A one-dimensional cluster A₃BC with contact forces

The real line holds three bosons A of mass 9, one particle B of mass 2 and a fixed centre C. H = Σpᵢ²/2mᵢ + Σgᵢⱼδ(xᵢ − xⱼ) over ten pairs (ħ = 1), where g(AA) = 1, g(AB) = −1, g(AC) = −1 and g(BC) = −2. Is A₃BC stable, and where is the bottom E of its spectrum?

Decimal bounds, including those on the margin of stability, are rounded outwards (lower ones down, upper ones up). Percentages come from the printed bounds.

A pair of reduced mass μ has the cusp exp(−κ|x|), with κ = −μg: κ(AA) = −1 × 9/2 = −9/2, κ(AB) = 1 × 18/11 = 18/11, κ(AC) = 1 × 9 = 9 and κ(BC) = 2 × 2 = 4. So AB is bound at −½ × 18/11 × 1 = −9/11, AC is bound at −½ × 9 × 1 = −9/2 and BC is bound at −½ × 4 × 2 = −4.

Share each particle's kinetic energy equally among its attractive pairs (two for A, four for B), which then have reduced masses μ(AB) = 72/13, μ(AC) = 18 and μ(BC) = 8. Dropping the AA repulsion leaves E ≥ −Σμg²/2 = −667/13 ≥ −51.3077.

Barta: E is at least the least Hψ/ψ of any positive ψ. The product ψ of the ten cusps cancels every δ, and decays in each gap at the rate a = Σκ of the pairs spanning it. With vᵢ = −∂ᵢ ln ψ/mᵢ, the ten orderings up to reflection have
ordering | a | v | Hψ/ψ = −Σ½mv² | probability
AAABC | 18/11, 135/11, 351/11, 31 | −2/11, −13/11, −24/11, 5/11, 0 | −6791/242 | 0.0043
AAACB | 18/11, 135/11, 351/11, 98/11 | −2/11, −13/11, −24/11, 0, 49/11 | −11543/242 | 0.0149
AABAC | 18/11, 135/11, 161/11, 31 | −2/11, −13/11, −13/11, −20/11, 0 | −5495/242 | 0.0093
AABCA | 18/11, 135/11, 161/11, 18/11 | −2/11, −13/11, −13/11, 0, 2/11 | −1931/242 | 0.1771
AACAB | 18/11, 135/11, 80/11, 98/11 | −2/11, −13/11, 0, −2/11, 49/11 | −6395/242 | 0.0655
AACBA | 18/11, 135/11, 80/11, 18/11 | −2/11, −13/11, 0, 31/11, 2/11 | −3515/242 | 0.3564
ABAAC | 18/11, 80/11, 161/11, 31 | −2/11, −31/11, −9/11, −20/11, 0 | −6287/242 | 0.0158
ABACA | 18/11, 80/11, 161/11, 18/11 | −2/11, −31/11, −9/11, 0, 2/11 | −2723/242 | 0.2989
ACAAB | 18/11, 161/11, 80/11, 98/11 | −2/11, 0, 9/11, −2/11, 49/11 | −5603/242 | 0.0549
BAAAC | 98/11, 80/11, 161/11, 31 | −49/11, 2/11, −9/11, −20/11, 0 | −9167/242 | 0.0029
The least value, in AAACB, proves E ≥ −11543/242 ≥ −47.6984. The probabilities go as 1/Πa, and averaging with their unrounded values gives E ≤ −14.5180.

The v need not be a gradient. Squaring ∂ᵢ + mᵢvᵢ proves E ≥ −max Σ½mv² whenever the separation speeds of two neighbours, before and after their exchange, add up to at least −2g: −2 for AA, 2 for AB, 2 for AC and 4 for BC. The centre C keeps v = 0. The optimum rounds to this, with v reversed and negated in mirror images.
ordering | v | Σ½mv²
AAABC | −0.01, −0.84, −1.84, −1.13, 0 | 19.68775
AAACB | 0, −0.5, −1.5, 0, 2.87 | 19.4869
AABAC | −0.47, −1.47, −2.22, −0.93, 0 | 19.53855
AABCA | −0.49, −1.49, −1.8, 0, 1.07 | 19.46295
AACAB | −0.1, −1.1, 0, 0.5, 3.6 | 19.575
AACBA | −0.39, −1.39, 0, 2.2, 1.1 | 19.6639
ABAAC | −1.17, −2.84, −0.09, −1.09, 0 | 19.60855
ABACA | −1.1, −2.92, −0.61, 0, 0.91 | 19.3723
ACAAB | −0.67, 0, 0.9, −0.1, 3.72 | 19.54845
BAAAC | −3, 0.67, −0.33, −1.33, 0 | 19.47015
In AACAB, for instance, AA has 2 × (−1) = −2, AC has 1.1 + 0.9 = 2 with ACAAB, CA has 0.5 + 1.5 = 2 with AAACB and AB has 3.1 − 1.1 = 2 with AACBA. Hence E ≥ −19.68775.

For an upper bound, let the rate in a gap depend freely on the two groups that it separates: a = 5.4 for A–A₂BC, 7.4 for B–A₃C, 30.3 for C–A₃B, 15.6 for A₂–ABC, 10.5 for AB–A₂C, 18.4 for AC–A₂B and 29.6 for BC–A₃.
ordering | probability, rounded to sum to 1 | v | Σ½mv² | contacts Σga
AAABC | 0.0142 | −0.6, −17/15, −14/9, −0.35, 0 | 18.41 | 5.4 + 15.6 − 29.6 − 60.6 = −69.2
AAACB | 0.0581 | −0.6, −17/15, −14/9, 0, 3.7 | 31.98 | 5.4 + 15.6 − 29.6 − 14.8 = −23.4
AABAC | 0.0229 | −0.6, −17/15, −1.4, −119/90, 0 | 17.23 | 5.4 − 15.6 − 18.4 − 30.3 = −58.9
AABCA | 0.1282 | −0.6, −17/15, −1.4, 0, 0.6 | 10.98 | 5.4 − 15.6 − 36.8 − 5.4 = −52.4
AACAB | 0.1639 | −0.6, −17/15, 0, 31/90, 3.7 | 21.62 | 5.4 − 15.6 − 10.5 − 7.4 = −28.1
AACBA | 0.2246 | −0.6, −17/15, 0, 2.55, 0.6 | 15.52 | 5.4 − 15.6 − 21 − 5.4 = −36.6
ABAAC | 0.0339 | −0.6, −2.55, −79/90, −119/90, 0 | 19.46 | −5.4 − 10.5 + 18.4 − 30.3 = −27.8
ABACA | 0.1904 | −0.6, −2.55, −79/90, 0, 0.6 | 13.21 | −5.4 − 10.5 − 18.4 − 5.4 = −39.7
ACAAB | 0.1390 | −0.6, 0, 79/90, 31/90, 3.7 | 19.31 | −5.4 − 18.4 + 10.5 − 7.4 = −20.7
BAAAC | 0.0248 | −3.7, −31/90, −79/90, −119/90, 0 | 25.56 | −7.4 + 10.5 + 18.4 − 30.3 = −8.8
The unrounded entries give E ≤ −17.3851, and sums of 3, 8 and 24 such functions, with identical particles told apart and then symmetrized, give −17.6683, −17.7862 and −17.8526 (4.0 s).

Against E ≤ −17.8526, relative gaps are 187% for shared kinetic energy, 167% for Barta and 9.4% for the unrounded v, whose bound is −19.5358 (30 ms). Dropping the AA repulsion lowers that to −29.205. Uncertified, the optimum's multipliers (and the trial state) give probability 0.149 (0.199) to AACBA, 0.204 (0.181) to AACAB and 0.112 (0.173) to ABACA, the trial state's three likeliest orderings, while ⟨δ⟩ is 1.28 (2.20) for AA, 3.97 (3.54) for AB, 6.49 (6.83) for AC and 5.76 (5.59) for BC.

The same bound on the fragments gives thresholds of at least −16.6439 for A + A₂BC, at least −11.9258 for A₂ + ABC, at least −7.1262 for B + A₃C, at least −7.0683 for AB + A₂C, at least −6.4321 for AC + A₂B, −4 for BC + A₃ and at least −2.9339 for C + A₃B. So A₃BC is stable, by at least 1.2087, or about 6.8% of |E|.